Frustrating spins 1/2 and 3/2 on a triangulated polyhedron with 8 vertices

Sites 1, 2, 4, 6 have spin s = 1/2; sites 3, 5, 7, 8 have spin s = 3/2. H = Σ J Sᵢ·Sⱼ over 18 bonds:
J = 1 on 1–3, 1–5, 1–7, 2–3, 2–7, 2–8, 3–4, 4–5, 4–8, 5–6, 6–7, 6–8
J = x on 1–2, 3–5, 3–8, 4–6, 5–7, 7–8
As x rises from 0, bound the first point x* at which the ground state's total spin changes.

Bounds are rounded outwards (lower ones down, upper ones up), and the intercepts and slopes of the states' lines are rounded up. Percentages come from the printed bounds.

Write H = A + xB. For x ≤ 0, Lieb–Mattis applies to the sublattices {1,2,4,6} and {3,5,7,8}, of spins 4×1/2 = 2 and 4×3/2 = 6, so S = 4. Let E be the lowest energy with S = 4, and F that of the other 8 sectors. Certified diagonalization (<0.1 s) gives, at x = 0:
S | multiplets | energy ≥ | slope ⟨B⟩ ≤
0 | 46 | −5.834 | −3.247
1 | 120 | −6.900 | −5.695
2 | 152 | −8.204 | −0.623
3 | 140 | −9.518 | 3.146
4 | 100 | −10.900 | 9.223
5 | 56 | −7.002 | 9.312
6 | 24 | −2.359 | 9.407
7 | 7 | 2.999 | 9.501
The one sector left out has energy ≥ 8.999.

Split B into solvable pieces, with S(…) summing spins:
  S(3,7)·S(5,8) ≥ −3×(3 + 1) = −12
  S₁·S₂ ≥ −(1/2)×(1/2 + 1) = −0.75; likewise S₄·S₆
So B ≥ −12 − 2×0.75 = −13.5. By Weyl, F ≥ −9.518 − 13.5x while E's state at x = 0 gives E ≤ −10.899 + 9.223x, so x* ≥ 1.381/22.723 ≥ 0.0607.

E and F are concave, so they lie above their chords and below their states' lines ⟨A⟩ + x⟨B⟩. The spin holds while one of E's lines is under F's chords, and has changed once one of F's lines is under E's chords. A coarse scan first finds the spin changed at x = 0.5, so start there.
x = 0.5: E ≥ −6.376 with line −10.738 + 8.727x, and F ≥ −10.536 (S = 0) with line −5.69 − 9.688x.
  −10.899 + 9.223x minus F's chord is −1.381 at 0 and 4.2485 at 0.5, so x* ≥ 0.5×1.381/5.6295 ≥ 0.12.
  S = 3's line from x = 0, −9.517 + 3.146x, minus E's chord is 1.383 at 0 and −1.568 at 0.5, so x* ≤ 0.5×1.383/2.951 ≤ 0.24.
x = 0.2: E ≥ −9.065 with line −10.887 + 9.117x, and F ≥ −8.902 (S = 3) with line −9.501 + 3x.
  [0, 0.2] is safe: at worst, at 0.2, −9.063 < −8.902.
  −10.887 + 9.117x minus F's chord is −0.1616 at 0.2 and 4.2075 at 0.5, so x* ≥ 0.2 + 0.3×0.1616/4.3691 ≥ 0.211.
  −9.501 + 3x minus E's chord is 0.164 at 0.2 and −1.625 at 0.5, so x* ≤ 0.2 + 0.3×0.164/1.789 ≤ 0.228.
x = 0.24: E ≥ −8.7002 with line −10.8811 + 9.0875x, and F ≥ −8.7828 (S = 3) with line −9.4925 + 2.9575x.
  −10.8811 + 9.0875x minus F's chord is −0.1616 at 0.2 and 0.0827 at 0.24, so x* ≥ 0.2 + 0.04×0.1616/0.2443 ≥ 0.2264.
  −9.4925 + 2.9575x minus E's chord is 0.164 at 0.2 and −0.0825 at 0.24, so x* ≤ 0.2 + 0.04×0.164/0.2465 ≤ 0.2267.

So 0.2264 ≤ x* ≤ 0.2267. The width is 0.13% of the lower end, and Weyl's bound reached 27% of that end. To first order in x, S = 3 would cross at (−9.518 + 10.9)/(9.223 − 3.146) ≈ 0.227. Classical spins start to cant near 0.222. Further diagonalization finds a ground state with S = 3 at x = 0.228; S = 0 at x = 0.5, 1, 1.5, 2, 3, 5 and 10.